Do the charges −1, −1.2 and 1 bind at masses 1, 1/4 and 1/4?

In the 3D continuum (ħ = 1), three particles with masses 1, 1/4 and 1/4 and charges −1, −1.2 and 1 have
H = p₁²/2 + 2p₂² + 2p₃² + 1.2/r₁₂ − 1/r₁₃ − 1.2/r₂₃.
E is the bottom of the spectrum at zero total momentum, with no exchange symmetry imposed.

Final and intermediate bounds are rounded outwards (lower ones down, upper ones up), with their coefficients rounded in the safe direction. Percentages come from the printed numbers.

1. The threshold. The atom 13 has reduced mass 0.2 and energy −0.1 and the atom 23 has reduced mass 1/8 and energy −0.09, so binding means E < −0.1.

2. One exponential. Any state's mean energy bounds E from above. Put r₁₂ = x + y, r₁₃ = x + z, r₂₃ = y + z, with volume r₁₂r₁₃r₂₃ dx dy dz. For the weight exp(−αx − βy − γz), let Π = αβγ. In units of 1/Π³, the overlap (the integral of 1) is 2(α + β + γ)(αβ + αγ + βγ) − 4Π, and the integral of 1/r₁₂ is 2α²β² + (α + β + γ)Π. By parts, ψ = e^(−F) has ⟨p²⟩ = ⟨∇²F⟩/2. Between two exponentials with exponents a, b and a′, b′ at a particle, its p² gives (a + b)(a′ + b′) − (ab′ + a′b)(1 − cos θ), with θ the angle there, and the integral of 1 − cos θ₁ is 4α²(β + γ). Take ψ = exp(−13r₁₃/2 − r₂₃/2).
ψ² has (α, β, γ) = (13, 1, 14), Π = 182 and overlap 2·28·209 − 4·182 = 10976. 1/r₁₂ gives 2·13² + 5096 = 5434, 1/r₁₃ gives 2·182² + 5096 = 71344 and 1/r₂₃ gives 2·14² + 5096 = 5488.
Then p₁² gives (13/2)·71344 = 463736, p₂² gives (1/2)·5488 = 2744 and p₃² gives (13/2)·71344 + (1/2)·5488 = 466480. The kinetic energy is (1/2)·463736 + 2·2744 + 2·466480 = 1170316 and the net attraction is −1.2·5434 + 71344 + 1.2·5488 = 71408.8.
Multiplying the exponents by λ gives ⟨H⟩ ≤ 106.63λ² − 6.5059λ. At λ ≈ 0.03051, E ≤ −6.5059²/(4·106.63) ≤ −0.09923. That is 0.77% above −0.1.

3. Two exponentials. Take ψ = φ + χ/2, with φ = exp(−r₁₂ − 14r₁₃) and χ = exp(r₁₂ − 6r₁₃ − 10r₂₃).
φ² has (α, β, γ) = (30, 2, 28), Π = 1680 and overlap 2·60·956 − 4·1680 = 108000. 1/r₁₂ gives 2·60² + 100800 = 108000, 1/r₁₃ gives 2·840² + 100800 = 1512000 and 1/r₂₃ gives 2·56² + 100800 = 107072.
Then p₁² gives 108000 + 14·1512000 = 21276000, p₂² gives 108000 and p₃² gives 14·1512000 = 21168000. The kinetic energy is (1/2)·21276000 + 2·108000 + 2·21168000 = 53190000 and the net attraction is −1.2·108000 + 1512000 + 1.2·107072 = 1510886.4.
φχ has (α, β, γ) = (20, 10, 30), Π = 6000 and overlap 2·60·1100 − 4·6000 = 108000. 1/r₁₂ gives 2·200² + 360000 = 440000, 1/r₁₃ gives 2·600² + 360000 = 1080000 and 1/r₂₃ gives 2·300² + 360000 = 540000. The three 1 − cos θ give 64000, 20000 and 108000.
Then p₁² gives 75·108000 + 8·64000 = 8612000, p₂² gives 9·108000 − 10·20000 = 772000 and p₃² gives 224·108000 − 140·108000 = 9072000. The kinetic energy is (1/2)·8612000 + 2·772000 + 2·9072000 = 23994000 and the net attraction is −1.2·440000 + 1080000 + 1.2·540000 = 1200000.
χ² has (α, β, γ) = (10, 18, 32), Π = 5760 and overlap 2·60·1076 − 4·5760 = 106080. 1/r₁₂ gives 2·180² + 345600 = 410400, 1/r₁₃ gives 2·320² + 345600 = 550400 and 1/r₂₃ gives 2·576² + 345600 = 1009152.
Then p₁² gives −410400 + 6·550400 = 2892000, p₂² gives −410400 + 10·1009152 = 9681120 and p₃² gives 6·550400 + 10·1009152 = 13393920. The kinetic energy is (1/2)·2892000 + 2·9681120 + 2·13393920 = 47596080 and the net attraction is −1.2·410400 + 550400 + 1.2·1009152 = 1268902.4.
Relative to φ², the other two have the weights (7/25)³ = 0.021952 and (1/4)·(7/24)³ ≈ 0.006202980. The sums are about 111029 for the norm, 54012000 for the kinetic energy and 1545100 for the attraction.
Multiplying the exponents by λ gives ⟨H⟩ ≤ 486.47λ² − 13.916λ. At λ ≈ 0.01430, E ≤ −13.916²/(4·486.47) ≤ −0.09952.

Result: E ≤ −0.1, the threshold itself. The trial states reach only −0.09952, so they fail to prove binding. Their failure doesn't prove its absence.

Second case. Three particles with masses 1, 1/4 and 1/4 and charges −1, −1 and 1.05 have
H = p₁²/2 + 2p₂² + 2p₃² + 1/r₁₂ − 1.05/r₁₃ − 1.05/r₂₃.

1. The threshold. The atom 13 has reduced mass 0.2 and energy −0.11025 and the atom 23 has reduced mass 1/8 and energy −441/6400, so binding means E < −0.11025. Far away, particle 2 feels −1/(20r), which guarantees some binding but not how much.

2. One exponential. Take ψ = exp(−r₁₂/2 − 13r₁₃/2).
ψ² has (α, β, γ) = (14, 1, 13), Π = 182 and overlap 2·28·209 − 4·182 = 10976. 1/r₁₂ gives 2·14² + 5096 = 5488, 1/r₁₃ gives 2·182² + 5096 = 71344 and 1/r₂₃ gives 2·13² + 5096 = 5434.
Then p₁² gives (1/2)·5488 + (13/2)·71344 = 466480, p₂² gives (1/2)·5488 = 2744 and p₃² gives (13/2)·71344 = 463736. The kinetic energy is (1/2)·466480 + 2·2744 + 2·463736 = 1166200 and the net attraction is −5488 + 1.05·71344 + 1.05·5434 = 75128.9.
Multiplying the exponents by λ gives ⟨H⟩ ≤ 106.25λ² − 6.84483λ. At λ ≈ 0.03221, E ≤ −6.84483²/(4·106.25) ≤ −0.11023. That is 0.018% above −0.11025.

3. Two exponentials. Take ψ = φ + χ/2, with φ = exp(−r₁₂ − 13r₁₃) and χ = exp(r₁₂ − 6r₁₃ − 8r₂₃).
φ² has (α, β, γ) = (28, 2, 26), Π = 1456 and overlap 2·56·836 − 4·1456 = 87808. 1/r₁₂ gives 2·56² + 81536 = 87808, 1/r₁₃ gives 2·728² + 81536 = 1141504 and 1/r₂₃ gives 2·52² + 81536 = 86944.
Then p₁² gives 87808 + 13·1141504 = 14927360, p₂² gives 87808 and p₃² gives 13·1141504 = 14839552. The kinetic energy is (1/2)·14927360 + 2·87808 + 2·14839552 = 37318400 and the net attraction is −87808 + 1.05·1141504 + 1.05·86944 = 1202062.4.
φχ has (α, β, γ) = (19, 8, 27), Π = 4104 and overlap 2·54·881 − 4·4104 = 78732. 1/r₁₂ gives 2·152² + 221616 = 267824, 1/r₁₃ gives 2·513² + 221616 = 747954 and 1/r₂₃ gives 2·216² + 221616 = 314928. The three 1 − cos θ give 50540, 11776 and 78732.
Then p₁² gives 70·78732 + 7·50540 = 5865020, p₂² gives 7·78732 − 8·11776 = 456916 and p₃² gives 182·78732 − 104·78732 = 6141096. The kinetic energy is (1/2)·5865020 + 2·456916 + 2·6141096 = 16128534 and the net attraction is −267824 + 1.05·747954 + 1.05·314928 = 848202.1.
χ² has (α, β, γ) = (10, 14, 28), Π = 3920 and overlap 2·52·812 − 4·3920 = 68768. 1/r₁₂ gives 2·140² + 203840 = 243040, 1/r₁₃ gives 2·280² + 203840 = 360640 and 1/r₂₃ gives 2·392² + 203840 = 511168.
Then p₁² gives −243040 + 6·360640 = 1920800, p₂² gives −243040 + 8·511168 = 3846304 and p₃² gives 6·360640 + 8·511168 = 6253184. The kinetic energy is (1/2)·1920800 + 2·3846304 + 2·6253184 = 21159376 and the net attraction is −243040 + 1.05·360640 + 1.05·511168 = 672358.4.
Relative to φ², the other two have the weights (182/513)³ ≈ 0.04465417 and (1/4)·(13/35)³ ≈ 0.01281050. The sums are about 92204.7 for the norm, 38309700 for the kinetic energy and 1248550 for the attraction.
Multiplying the exponents by λ gives ⟨H⟩ ≤ 415.486λ² − 13.5410λ. At λ ≈ 0.01630, E ≤ −13.5410²/(4·415.486) ≤ −0.11032.

Result: E ≤ −0.11032. The system is bound by at least 0.11032 − 0.11025 = 0.00007, or about 0.063% of the atom's binding energy, which step 2's state missed. A large basis gives −0.11068 (uncertified), so the proof finds about 16% of the binding.
Step 3's state has ⟨1/r₁₂⟩ ≤ 0.0182, ⟨1/r₁₃⟩ ≈ 0.209 and ⟨1/r₂₃⟩ ≈ 0.0190. So it stays below −0.11025 while the coefficient of 1/r₁₂ is under 1 + 0.00007/0.0182 ≥ 1.0038.